Ising model on the fluorite lattice, with J₁, J₂, J₃, J₃′ and J₄

The infinite fluorite lattice has sites (0,0,0) of type A and (1,1,−1), (1,1,1) of type B, repeated with periods (2,2,0), (2,0,2) and (0,2,2), with metric R² = x² + y² + z². Each site has a spin σ = ±1, and H = Σ J σᵢσⱼ, counting each pair once, with couplings labelled by symmetry class.

class | R² | example | pairs per site
1 | 3 | (0,0,0) to (1,1,1), A–B | 8/3
2 | 4 | (−1,1,1) to (1,1,1), B–B | 2
3 | 8 | (−1,−1,1) to (1,1,1), B–B | 4
3′ | 8 | (0,0,0) to (2,2,0), A–A | 2
4 | 11 | (0,0,0) to (3,1,1), A–B | 8

Bound the ground-state energy per site, E₀, for (J₁, J₂, J₃, J₃′, J₄) = (−5, 4, 2, −1, −1), (5, −4, 5, −2, −1), (4, 2, −4, 1, −1) and (6, 5, 6, 6, 5).

With spatial averages C = ⟨σᵢσⱼ⟩, the energy per site is E = (8/3)J₁C₁ + 2J₂C₂ + 4J₃C₃ + 2J₃′C₃′ + 8J₄C₄. An inequality that holds in every state of a small cluster can be averaged over all the cluster's symmetry images. That makes it a linear constraint on these moments in any configuration, periodic or not. Below, a, b, c, … are the values on a cluster's sites, in order, and brackets give the classes of their pairs. Each step adds a constraint that the last optimum violates, and minimizes E again. The steps were picked from a wider search, with the final certificate known.

For (−5, 4, 2, −1, −1), E = −(40/3)C₁ + 8C₂ + 8C₃ − 2C₃′ − 8C₄. Term by term, E ≥ −118/3 at the moments (C₁, C₂, C₃, C₃′, C₄) = (1, −1, −1, 1, 1).
On the triangle a (0,0,0), b (−1,−1,1), c (1,1,1) [ab, ac in class 1; bc in 3], ⟨(b+c−a)²⟩ = 3 − 4C₁ + 2C₃ ≥ 1, as the sum is odd, so L₁ = 1 − 2C₁ + C₃ ≥ 0. It was −2 at the last optimum; now linear programming gives E ≥ −26 at (0, −1, −1, 1, 1).
On the triangle a (0,0,0), b (3,−1,1), c (3,1,1) [bc in 2; ab, ac in 4], (b+c−a)² ≥ 1 gives L₂ = 1 + C₂ − 2C₄ ≥ 0. It was −2; now E ≥ −18 at (0, −1, −1, 1, 0).
On (1,1,−1), (1,−1,1), (3,1,1) [all pairs in class 3], (a+b+c)² ≥ 1 gives L₃ = 1 + 3C₃ ≥ 0. It was −2; now E ≥ −154/9 at (1/3, −1, −1/3, 1, 0).
On (0,0,0), (−1,1,1), (1,1,1) [ab, ac in 1; bc in 2], (b+c−a)² ≥ 1 gives L₄ = 1 − 2C₁ + C₂ ≥ 0. It was −2/3; now E ≥ −130/9 at (1/3, −1/3, −1/3, 1, 1/3).
On a (0,0,0), b (−1,−1,1), c (1,−1,1), d (−1,1,1), e (1,1,1) [ab, ac, ad, ae in 1; bc, bd, ce, de in 2; be, cd in 3], ⟨(b+c+d+e−a)²⟩ = 5 − 8C₁ + 8C₂ + 4C₃ ≥ 1, so L₅ = 1 − 2C₁ + 2C₂ + C₃ ≥ 0. It was −2/3; now E ≥ −118/9 at (1/3, 0, −1/3, 1, 1/2).
On (0,0,0), (3,1,1), (1,3,1) [bc in 3; ab, ac in 4], (b+c−a)² ≥ 1 gives L₆ = 1 + C₃ − 2C₄ ≥ 0. It was −1/3; now E ≥ −38/3 at (1/2, 0, 0, 1, 1/2).
The certificate is E + 38/3 = 4L₁ + (8/3)L₂ + (8/3)L₅ + (4/3)L₆ + 2(1 − C₃′), in which no term is negative. From above, a search of periodic cells suggests σ = +1 only at (1,1,1), (3,3,3), with periods (4,0,0), (0,4,0), (0,0,4) (12-site cell). Per cell 8 of 32, 12 of 24, 24 of 48, 0 of 24 and 24 of 96 pairs are antiparallel, which matches the optimum, so E₀ = −38/3.
Relative to the ordering energy (a uniformly random configuration’s energy minus this one’s), 38/3, the gap went 211%, 105%, 42%, 35%, 14%, 3.5%, 0, and dropping one constraint reopens it to 7.0% (L₁), 14% (L₅) or 3.5% (L₆). Dropping just L₂ costs nothing. For general couplings the multipliers are −2J₁ − J₂ − 2J₃ − 2J₄ on L₁, (−4J₁ − 12J₃ − 12J₄)/3 on L₂, (2J₁ + 3J₂ + 6J₃ + 6J₄)/3 on L₅, (4J₁ + 12J₃)/3 on L₆ and −2J₃′ on (1 − C₃′). Varying J₂ alone, the proof holds for 4/3 ≤ J₂ ≤ 8. Below 4/3 the structure is beaten by σ = +1 everywhere, with moments (1, 1, 1, 1, 1).

For (5, −4, 5, −2, −1), E = (40/3)C₁ − 8C₂ + 20C₃ − 4C₃′ − 8C₄. With L₁ to L₆, E ≥ −104/3 at (−1, 1, −1/3, 1, 1/3).
On the sites of L₁, (a+b+c)² ≥ 1 gives L₇ = 1 + 2C₁ + C₃ ≥ 0. It was −4/3; now E ≥ −232/9 at (−1/3, 1, −1/3, 1, 1/3).
On (1,−1,1), (−1,1,1), (1,1,1) [ac, bc in 2; ab in 3], (a+b−c)² ≥ 1 gives L₈ = 1 − 2C₂ + C₃ ≥ 0. It was −4/3; now E ≥ −184/9 at (−1/3, 1/3, −1/3, 1, 1/3).
On (0,0,0), (−2,2,0), (1,1,1) [ac in 1; ab in 3′; bc in 4], (a−b+c)² ≥ 1 gives L₉ = 1 + C₁ − C₃′ − C₄ ≥ 0. It was −2/3; now E ≥ −160/9 at (−1/3, 1/3, −1/3, 1/3, 1/3).
On the centred tetrahedron a (−1,−1,−1), b (1,1,−1), c (0,0,0), d (1,−1,1), e (−1,1,1) [ac, bc, cd, ce in 1; ab, ad, ae, bd, be, de in 3], ⟨(a+b+c+d+e)²⟩ = 5 + 8C₁ + 12C₃ ≥ 1, so L₁₀ = 1 + 2C₁ + 3C₃ ≥ 0. It was −2/3; now E ≥ −44/3 at (−1/2, 1/2, 0, 0, 1/2).
On a (0,0,0), b (1,1,1), c (3,1,1), d (1,3,1), e (1,1,3) [ab in 1; bc, bd, be in 2; cd, ce, de in 3; ac, ad, ae in 4], ⟨(c+d+e−a−b)²⟩ = 5 + 2C₁ − 6C₂ + 6C₃ − 6C₄ ≥ 1, so L₁₁ = 2 + C₁ − 3C₂ + 3C₃ − 3C₄ ≥ 0. It was −3/2; now E ≥ −40/3 at (0, 1/3, −1/3, 1, 0).
The certificate is E + 40/3 = (4/3)L₈ + (8/3)L₉ + (40/9)L₁₀ + (16/9)L₁₁ + (4/3)(1 − C₃′). Take σ = −1 only where y ≡ 1 mod 4 (6-site cell). Per cell 8 of 16, 4 of 12, 16 of 24, 0 of 12 and 24 of 48 pairs are antiparallel, which matches the optimum, so E₀ = −40/3.
Relative to the ordering energy, 40/3, the gap went 160%, 93%, 53%, 33%, 10%, 0, and dropping one constraint reopens it to 10% (L₈), 10% (L₉), 20% (L₁₀) or 10% (L₁₁). As C₄ = (1/2)L₈ + (1/6)L₁₀ − (1/3)L₁₁, any configuration within ε of E₀ has −(3/16)ε ≤ C₄ ≤ (3/8)ε.

For (4, 2, −4, 1, −1), E = (32/3)C₁ + 4C₂ − 16C₃ + 2C₃′ − 8C₄. With L₁ to L₁₁, E ≥ −98/3 at (−1, −1, 1, −1, 0).
On (0,0,0), (1,−1,1), (3,1,1) [ab in 1; bc in 3; ac in 4], (a+b−c)² ≥ 1 gives L₁₂ = 1 + C₁ − C₃ − C₄ ≥ 0. It was −1; now E ≥ −74/3 at (−1, −1, 1, −1, −1).
On the sites of L₂, (a+b+c)² ≥ 1 gives L₁₃ = 1 + C₂ + 2C₄ ≥ 0. It was −2; now E ≥ −22 at (0, −1, 1, −1, 0).
On (0,0,0), (2,2,0), (2,0,2) [all pairs in class 3′], (a+b+c)² ≥ 1 gives L₁₄ = 1 + 3C₃′ ≥ 0. It was −2; now E ≥ −62/3 at (0, −1, 1, −1/3, 0).
The certificate is E + 62/3 = (32/3)L₁₂ + (4/3)L₁₃ + (2/3)L₁₄ + (8/3)(1 + C₂) + (16/3)(1 − C₃). Take σ = −1 only at (0,0,0), (1,3,1), (1,1,3), with periods (2,0,2), (2,0,−2), (0,4,0) (6-site cell). Per cell 8 of 16, 12 of 12, 0 of 24, 8 of 12 and 24 of 48 pairs are antiparallel, which matches the optimum, so E₀ = −62/3.
Relative to the ordering energy, 62/3, the gap went 58%, 19%, 6.5%, 0, and dropping one constraint reopens it to 52% (L₁₂), 13% (L₁₃) or 6.5% (L₁₄). The simpler choice of σ = +1 only where x + y + z ≡ 1 mod 4 (3-site cell) has moments (0, −1, 1, 1, 0), so the certificate's nonzero term is L₁₄ = 4, and it lies (2/3)·4 = 8/3 above the lower bound.

For (6, 5, 6, 6, 5), E = 16C₁ + 10C₂ + 24C₃ + 12C₃′ + 40C₄. With L₁ to L₁₄, E ≥ −37 at (−1/2, 1/2, 0, −1/3, −3/4).
On a (1,−1,−1), b (3,1,−1), c (0,0,0), d (3,−1,1), e (1,1,1) [ac, ce in 1; ab, ad, ae, bd, be, de in 3; bc, cd in 4], ⟨(a+b+c+d+e)²⟩ = 5 + 4C₁ + 12C₃ + 4C₄ ≥ 1, so L₁₅ = 1 + C₁ + 3C₃ + C₄ ≥ 0. It was −1/4; now E ≥ −322/9 at (−5/9, 5/9, 1/9, −1/3, −7/9).
On a (2,0,−2), b (3,1,−1), c (2,−2,0), d (0,0,0), e (3,−1,1), f (1,1,1), g (3,1,1) [ab, ce, df in 1; bg, eg, fg in 2; be, bf, ef in 3; ac, ad, cd in 3′; ae, af, ag, bc, bd, cf, cg, de, dg in 4], ⟨(a+b+c+d+e+f+g)²⟩ = 7 + 6C₁ + 6C₂ + 6C₃ + 6C₃′ + 18C₄ ≥ 1, so L₁₆ = 1 + C₁ + C₂ + C₃ + C₃′ + 3C₄ ≥ 0. It was −14/9; now E ≥ −222/13 at (−7/13, 7/13, 1/13, 1, −9/13).
On a (1,−1,−1), b (3,1,−1), c (0,0,0), d (2,2,0), e (3,−1,1), f (1,1,1), g (2,0,2) [ac, bd, cf, df, eg, fg in 1; ab, ae, af, be, bf, ef in 3; cd, cg, dg in 3′; ad, ag, bc, bg, ce, de in 4], ⟨(a+b+c+d+e+f+g)²⟩ = 7 + 12C₁ + 12C₃ + 6C₃′ + 12C₄ ≥ 1, so L₁₇ = 1 + 2C₁ + 2C₃ + C₃′ + 2C₄ ≥ 0. It was −4/13; now E ≥ −17 at (−1/4, 1/2, 0, 1, −3/4).
On a (2,0,−2), b (−1,−1,−1), c (1,−1,−1), d (3,−1,−1), e (−1,1,−1), f (1,1,−1), g (3,1,−1), k (2,−2,0), l (0,0,0), m (2,2,0), o (−1,−1,1), p (1,−1,1), r (3,−1,1), s (−1,1,1), t (1,1,1), u (3,1,1), v (2,0,2), add these lines, whose means follow the arrows:
  ac + ad + af + ag + ck + dk + fm + gm + kp + kr + mt + mu + pv + rv + tv + uv − (bl + el + lo + ls) → 12C₁
  3(du + gr) + 2(cg + cr + ct + df + dp + fp + fu + gt + pu + rt) + bf + bp + bs + ce + co + eo + et + fs + ot + ps → 36C₃
  ak + am + kv + mv → 4C₃′
  ab + ae + ap + ar + at + au + bk + cm + cv + dl + dm + dv + em + fk + fv + gk + gl + gv + ko + kt + ku + lr + lu + mp + mr + ms + ov + sv → 28C₄
Over 2¹⁷ states the least sum is −16, so L₁₈ = 4 + 3C₁ + 9C₃ + C₃′ + 7C₄ ≥ 0. It was −1; now E ≥ −16 at (−1/2, 0, 0, 1, −1/2).
The certificate is E + 16 = L₁₅ + 10L₁₆ + L₁₇ + L₁₈. Take σ = −1 only at (0,0,0), (2,2,0), (1,1,1), (2,0,2), (0,2,2), (3,3,3), with periods (4,0,0), (0,4,0), (0,0,4) (12-site cell). Per cell 24 of 32, 12 of 24, 24 of 48, 0 of 24 and 72 of 96 pairs are antiparallel, which matches the optimum, so E₀ = −16.
Relative to the ordering energy, 16, the gap went 131%, 124%, 6.7%, 6.3%, 0, and dropping one constraint reopens it to 0.83% (L₁₅), 40% (L₁₆), 3.5% (L₁₇) or 6.3% (L₁₈). For general couplings the multipliers are (2J₁ + 9J₂ + 6J₃ − 18J₄)/3 on L₁₅, 2J₂ on L₁₆, 2J₁ − J₂ − J₃ on L₁₇, (6J₄ − 2J₁ − 3J₂)/3 on L₁₈ and (4J₁ − 3J₃ − 6J₃′ + 6J₄)/3 on (1 − C₃′). Varying J₄ alone, the proof holds for 5 ≤ J₄ ≤ 31/6.

The searches whose results were kept took 2 s.